Ising model on the lattice of coupled ladders, with J₁, J₁′, J₂, Y and h

The infinite lattice of coupled ladders has sites (0,0), (3,0), repeated with periods (0,3) and (7,0), with metric R² = x² + y². Each site has a spin σ = ±1, and H = Σ J σᵢσⱼ + Σ Y σᵢσⱼσₖσₗ − Σ h σᵢ, counting each pair once, with couplings labelled by symmetry class. Y acts on every image of the square (0,0), (3,0), (0,3), (3,3) (1/2 per site).

class | R² | example | pairs per site
1 | 9 | (0,0) to (0,3) | 1
1′ | 9 | (0,0) to (3,0) | 1/2
2 | 16 | (−4,0) to (0,0) | 1/2

Bound the ground-state energy per site, E₀, for (J₁, J₁′, J₂, Y, h) = (10, 2, 3, 3, 24), (4, 4, −2, 2, 9) and (−3, 3, −1, 1, 2).

With spatial averages M = ⟨σ⟩, C = ⟨σᵢσⱼ⟩ and U = ⟨σᵢσⱼσₖσₗ⟩, the energy per site is E = J₁C₁ + (1/2)J₁′C₁′ + (1/2)J₂C₂ + (1/2)YU − hM. An inequality that holds in every state of a small cluster can be averaged over all the cluster's symmetry images. That makes it a linear constraint on these moments in any configuration, periodic or not. Below, a, b, c, … are the values on a cluster's sites, in order, and brackets give the classes of their pairs. Each step adds a constraint that the last optimum violates, and minimizes E again. The steps were picked from a wider search, with the final certificate known.

For (10, 2, 3, 3, 24), E = −24M + 10C₁ + C₁′ + (3/2)C₂ + (3/2)U. Term by term, E ≥ −38 at the moments (M, C₁, C₁′, C₂, U) = (1, −1, −1, −1, −1).
On the pair a (0,0), b (0,3) [in class 1], L₁ = ⟨(1−a)(1−b)⟩ = 1 − 2M + C₁ ≥ 0. It was −2 at the last optimum; now linear programming gives E ≥ −18 at (1, 1, −1, −1, −1).
On (−4,0), (0,0) [in class 2], L₂ = ⟨(1−a)(1−b)⟩ = 1 − 2M + C₂ ≥ 0. It was −2; now E ≥ −15 at (1, 1, −1, 1, −1).
On (0,0), (3,0) [in class 1′], L₃ = ⟨(1−a)(1−b)⟩ = 1 − 2M + C₁′ ≥ 0. It was −2; now E ≥ −14 at (0, −1, −1, −1, −1).
On the square a (0,0), b (3,0), c (0,3), d (3,3), add these lines, whose means follow the arrows:
  ac + bd → 2C₁
  abcd → U
Over 2⁴ states the least sum is −1, so L₄ = 1 + 2C₁ + U ≥ 0. It was −2; now E ≥ −27/2 at (1/2, 0, 0, 0, −1).
The certificate is E + 27/2 = (19/2)L₁ + (3/2)L₂ + L₃ + (1/4)L₄ + (5/4)(1 + U), in which no term is negative. From above, a search of periodic cells suggests σ = −1 only where 2x + 7y ≡ 0 mod 14 (4-site cell). Per cell 2 of 4, 1 of 2 and 1 of 2 pairs are antiparallel, which matches the optimum, so E₀ = −27/2.
Relative to the ordering energy (a uniformly random configuration’s energy minus this one’s), 27/2, the gap went 181%, 33%, 11%, 3.7%, 0, and dropping one constraint reopens it to 122% (L₁), 19% (L₂), 11% (L₃) or 3.7% (L₄). For general couplings the multipliers are (h − J₁′ − J₂)/2 on L₁, J₂/2 on L₂, J₁′/2 on L₃, (2J₁ + J₁′ + J₂ − h)/4 on L₄ and (2Y + h − 2J₁ − J₁′ − J₂)/4 on (1 + U). Varying h alone, the proof holds for 19 ≤ h ≤ 25. Below 19 the structure is beaten by σ = −1 only where 2x + 7y ≡ 0, 13 mod 14 (4-site cell), with moments (0, −1, −1, −1, 1).

For (4, 4, −2, 2, 9), E = −9M + 4C₁ + 2C₁′ − C₂ + U. With L₁ to L₄, E ≥ −13/2 at (1/2, 0, 0, 1, −1).
The certificate is E + 13/2 = (5/2)L₁ + 2L₃ + (3/4)L₄ + (1 − C₂) + (1/4)(1 + U). Take σ = −1 only where 2x + y ≡ 0 mod 4 (8-site cell). Per cell 4 of 8, 2 of 4 and 0 of 4 pairs are antiparallel, which matches the optimum, so E₀ = −13/2.
Relative to the ordering energy, 13/2, dropping one constraint reopens the gap to 69% (L₁), 38% (L₃) or 23% (L₄). The simpler choice of σ = −1 only where x + y ≡ 0 mod 2 (4-site cell) has moments (0, −1, −1, 1, 1), so the certificate's nonzero term is 1 + U = 2, and it lies (1/4)·2 = 1/2 above the lower bound.

For (−3, 3, −1, 1, 2), E = −2M − 3C₁ + (3/2)C₁′ − (1/2)C₂ + (1/2)U. With L₁ to L₄, E ≥ −11/2 at (0, 1, −1, 1, −1).
On the sites of L₄, add:
  −(ac + bd) → −2C₁
  abcd → U
Over 2⁴ states the least sum is −1, so L₅ = 1 − 2C₁ + U ≥ 0. It was −2; now E ≥ −9/2 at (0, 1, −1, 1, 1).
The certificate is E + 9/2 = L₃ + (1/2)L₅ + 2(1 − C₁) + (1/2)(1 + C₁′) + (1/2)(1 − C₂). Take σ = −1 only where x ≡ 0 mod 2 (4-site cell). Per cell 0 of 4, 2 of 2 and 0 of 2 pairs are antiparallel, which matches the optimum, so E₀ = −9/2.
Relative to the ordering energy, 9/2, the gap went 22%, 0, and dropping one constraint reopens it to 44% (L₃) or 22% (L₅). For general couplings the multipliers are h/2 on L₃, Y/2 on L₅, −J₁ − Y on (1 − C₁), (J₁′ − h)/2 on (1 + C₁′) and −J₂/2 on (1 − C₂). Varying h alone, the proof holds for 0 ≤ h ≤ 3. Above 3 the structure is beaten by σ = +1 everywhere, with moments (1, 1, 1, 1, 1).

The searches whose results were kept took 0.6 s.